Local energies of the spin-½ Ising J₁–J₂ chain with a field along x and a field along z

Each site n ∈ ℤ has a spin Sₙ of length ½ (ħ = 1), and

H = Σₙ [−SᶻₙSᶻₙ₊₁ + 0.25 SᶻₙSᶻₙ₊₂ − Sˣₙ − 0.5 Sᶻₙ].

Bound the ground-state energy per site, e, by Barta's inequality with Jastrow functions.

Bounds are rounded outwards (lower ones down, upper ones and ⟨H⟩ up), but a fraction's decimal after ≈ is rounded to the nearest. Gaps come from the printed bounds.

No off-diagonal element in the z basis is positive. The ground state is then nonnegative, so for any ψ > 0, e is an average of the local energy Hψ/ψ per site over configurations, and at least its minimum.

For ψ = 1 the local energy is −0.9375 on the repeated pattern ↑, −0.4375 on ↓, −0.1875 on ↑↓, −25/48 on ↑↑↓, −0.625 on ↑↑↑↓ and −0.5625 on ↑↑↓↓, and a search of all patterns finds nothing lower than −0.9375.

For ψ = Πₙ u^(Sᶻₙ), lowering Sᶻₙ multiplies ψ by u⁻¹.

pattern | local energy | at u = 8/5
↑ | −0.4375 − 0.5u⁻¹ | −0.7500
↓ | 0.0625 − 0.5u | −0.7375
↑↓ | 0.3125 − 0.25(u⁻¹ + u) | −0.2438
↑↑↓ | −1/48 − (1/3)u⁻¹ − (1/6)u | −0.4958
↑↑↓↓ | −0.0625 − 0.25(u⁻¹ + u) | −0.6188

Each piece of the local energy depends on at most three consecutive spins, so a configuration is a path through overlapping words, and the lowest is a cycle. The table shows a few, including the lowest from a search of them all, the pattern ↑, so e ≥ −0.75. In units of 1/80, the pieces that depend on a word's last spin and on none later add up to −60 on ↑↑↑, −29 on ↑↑↓, −20 on ↑↓↑, −69 on ↑↓↓, −70 on ↓↑↑, −19 on ↓↑↓, −30 on ↓↓↑, −59 on ↓↓↓. With V equal to 0 on ↑↑, −9 on ↑↓, −10 on ↓↑, 0 on ↓↓, adding V(word without its first spin) − V(word without its last) brings each to −60 or more.

For ψ = Πₙ u^(Sᶻₙ) v^(2 SᶻₙSᶻₙ₊₁), lowering Sᶻₙ multiplies ψ by u⁻¹ v^(−2Sᶻₙ₋₁ − 2Sᶻₙ₊₁).

pattern | local energy | at u = 7/4, v = 6/5
↑ | −0.4375 − 0.5u⁻¹v⁻² | −0.6359
↓ | 0.0625 − 0.5uv⁻² | −0.5451
↑↓ | 0.3125 − 0.25(u⁻¹v² + uv²) | −0.5232
↑↑↓ | −1/48 − (1/3)u⁻¹ − (1/6)uv² | −0.6313
↑↑↑↓ | −0.125 − 0.125(u⁻¹v⁻² + uv²) − 0.25u⁻¹ | −0.6325
↑↑↓↓ | −0.0625 − 0.25(u⁻¹ + u) | −0.6429

With words of three spins, the search finds no cycle below the pattern ↑↑↓↓, so e ≥ −9/14 ≈ −0.6429.

A matrix-product state of bond dimension 8 gives e ≤ −0.630854. Each row below optimizes one factor for every product of z components of its type. The factors printed above were simplified, so a row of the same type can do better. A gap is the distance to −0.630854 as a fraction of |e| ≈ 0.630854.

products | factors | e ≥ | gap | some lowest patterns | ⟨H⟩ in ψ | time
one site | 1 | −0.747 | 18% | ↑, ↓ | −0.596 | 0.01 s
pairs, distance ≤ 1 | 2 | −0.6360 | 0.82% | ↑, ↑↑↓, ↑↑↓↓ | −0.62996 | 0.01 s
pairs, distance ≤ 2 | 3 | −0.6320 | 0.18% | ↑, ↑↓, ↑↑↑↓ | −0.63082 | 0.01 s
pairs, distance ≤ 3 | 4 | −0.63165 | 0.13% | ↑, ↑↓, ↑↑↓ | −0.63083 | 0.02 s
pairs, distance ≤ 4 | 5 | −0.63165 | 0.13% | ↑, ↑↓, ↑↑↓ | −0.63083 | 0.01 s
pairs, distance ≤ 5 | 6 | −0.63164 | 0.12% | ↑, ↑↓, ↑↑↓ | −0.63083 | 0.05 s
pairs, distance ≤ 6 | 7 | −0.63164 | 0.12% | ↑, ↑↓, ↑↑↓ | not computed | 0.2 s
degree ≤ 4, distance ≤ 4 | 15 | −0.630897 | 0.0068% | ↑, ↓, ↑↑↓ | −0.630854 | 0.1 s
degree ≤ 4, distance ≤ 5 | 26 | −0.630866 | 0.0019% | ↑, ↓, ↑↓ | −0.630854 | 0.3 s

So local energies and that state give −0.630866 ≤ e ≤ −0.630854. The lower bound comes from the optimized factors of the row “degree ≤ 4, distance ≤ 5”, by a separate certificate that is not printed. For comparison, locally translation-invariant density matrices on six spins give e ≥ −0.630864 (0.1 s). Altogether, with those density matrices, −0.630864 ≤ e ≤ −0.630854.